Is there a gap in a qubit chain with the moves 0101 ↔ 0110, 0111 ↔ 1100 and 1011 ↔ 1110?

Each site of an infinite chain has the states |0⟩, |1⟩, and H = Σhᵢ, where hᵢ acts on 4 consecutive sites as P₁ + P₂ + P₃ + P₄, with orthogonal projectors on
P₁: |0101⟩ − 2|0110⟩
P₂: 2|0111⟩ − |1100⟩
P₃: |1011⟩ − 3|1110⟩
P₄: the span of |0010⟩, |0100⟩
Bound Δ, the infimum of the positive spectrum over all finite defects and domain walls between zero-energy states.

All bounds are rounded outwards (lower ones down, upper ones up). The percentage width comes from the printed bounds, as does the percentage after “at least”, which is rounded down.

Up to period 3, the repeating patterns on which no term acts are 0 and 1.

Upper bounds. H maps a finite defect in such patterns only to other shapes and positions of it, and any positive level among these is at least Δ (z is the Bloch phase per step, tried at ±1). A search of hundreds of defects for low levels gave these examples:
- …000 1 000… cannot move. On it H = 2.
- …000 111… reaches more than 1000 shapes. Keeping 3, 10, 40, 200, 1000 of them, always adding the narrowest neighbour (widths up to 4, 5, 7, 9, 12), and minimizing ⟨H²⟩/⟨H⟩, which ignores zero modes, gives Δ ≤ 0.681, 0.680, 0.638, 0.637, 0.634, the last at z = 1.

On 5 sites, h₁+h₂ splits the strings on which it acts into connected classes. Those with the lowest nonzero levels are:
00010 (and 4 more with this spectrum): 1
00101 00110: [[6,−2], [−2,4]]/5, characteristic polynomial 5x² − 10x + 4, eigenvalues (5 − √5)/5, (5 + √5)/5
00111 01010 01100: [[4,0,−2], [0,1,−2], [−2,−2,5]]/5, eigenvalues 0, 3/5, 7/5
01011 01101 01110 11000: [[3,−4,−3,0], [−4,8,0,0], [−3,0,17,−4], [0,0,−4,2]]/10, characteristic polynomial x(x − 1)(50x² − 100x + 13), eigenvalues 0, (10 − √74)/10, 1, (10 + √74)/10
10101 10110 10111 11100 11101: [[2,−4,0,0,0], [−4,9,0,−3,0], [0,0,9,−4,−3], [0,−3,−4,11,0], [0,0,−3,0,9]]/10, characteristic polynomial x(25x² − 50x + 17)(50x² − 100x + 49), eigenvalues 0, (5 − 2√2)/5, (10 − √2)/10, (10 + √2)/10, (5 + 2√2)/5

On 7 sites, h₁+h₂+h₃+h₄ has these classes:
0000010 (and 9 more with this spectrum): 1
0000100 (and 10 more with this spectrum): 2
0000101 0000110 (and 1 more with this spectrum): [[6,−2], [−2,4]]/5, characteristic polynomial 5x² − 10x + 4, eigenvalues (5 − √5)/5, (5 + √5)/5
0000111 0001010 0001100 (and 1 more with this spectrum): [[4,0,−2], [0,6,−2], [−2,−2,5]]/5, eigenvalues 2/5, 1, 8/5
0001011 0001101 0001110 0010100 0011000: [[13,−4,−3,0,0], [−4,8,0,0,0], [−3,0,17,0,−4], [0,0,0,22,−4], [0,0,−4,−4,10]]/10, characteristic polynomial 625x⁵ − 4375x⁴ + 11500x³ − 14025x² + 7857x − 1622, eigenvalues 0.545, 0.733, 1.40, 1.97, …
the 42 strings connected to 0001111: eigenvalues 0.0227, 0.0876, 0.0940, 0.110, …
0010010 (and 1 more with this spectrum): 3
0100101 0100110: [[11,−2], [−2,9]]/5, characteristic polynomial 5x² − 20x + 19, eigenvalues (10 − √5)/5, (10 + √5)/5
the 13 strings connected to 0111111: eigenvalues 0, 0.0331, 0.414, 0.432, 0.691, …
the 26 strings connected to 1001011: eigenvalues 0.00907, 0.366, 0.477, 0.505, …

Lower bounds. Let εₘ be the least nonzero level of m consecutive terms with open ends. Terms more than 3 apart commute, so their products are ≥ 0, and ‖h‖ ≤ 1. Squaring the block and adding its translates, as Knabe did, then gives Δ ≥ (mεₘ − 3²)/(m − 3), which no length below makes positive. More flexibly, a semidefinite program makes Σᵢⱼhᵢhⱼ/(m − |i − j|) − γΣhᵢ/m + Y⊗1 − 1⊗Y ≥ 0 on the block, where Y acts on the excited states of m − 1 terms, within each class of strings that they connect. Over all translates Y cancels and only distant products are missing, so H² ≥ γH and Δ ≥ γ.
m | largest matrix | εₘ ≥ | in the class of | unknowns in Y | γ | seconds
4 | 42 | 0.00906 | 1001011 | 208 | fails (≈ −0.13) | 0.1
5 | 126 | 0.00897 | 00001111 | 1391 | 0.258 | 2
6 | 273 | 0.0353 | 000001111 | – | not run | 0.09

What mattered at m = 5. Each version of that inequality is limited by a worst block state (uncertified), whose products at distance 0, 1, … add up to about the best γ, in units of its energy. With Y = 0 it has 1, 51, 3, 1, 44% of its energy on successive terms, whereas Y forces equal shares.
version | % of its energy in the leading parts of h | products by distance | γ
Y = 0 | P₄: 44, P₁: 42, P₂: 10, P₃: 4 | 1.000, −0.141, 0.032, −1.913, 0.027 | none
no products beyond distance 3 | P₁: 43, P₄: 41, P₃: 10, P₂: 6 | 1.0000, −0.2470, 0.0161, −0.7158 | 0.0532
full | P₁: 51, P₄: 29, P₂: 11, P₃: 9 | 1.000, −0.162, −0.245, −0.408, 0.073 | 0.258

So 0.258 ≤ Δ ≤ 0.634, a width of 59% of the upper bound. The level ε₆ ≤ 0.0354, with <1, 5, 15, 11, 38, 31% of its energy on successive terms, lies at least 86% below Δ: the ends put it inside the bulk gap.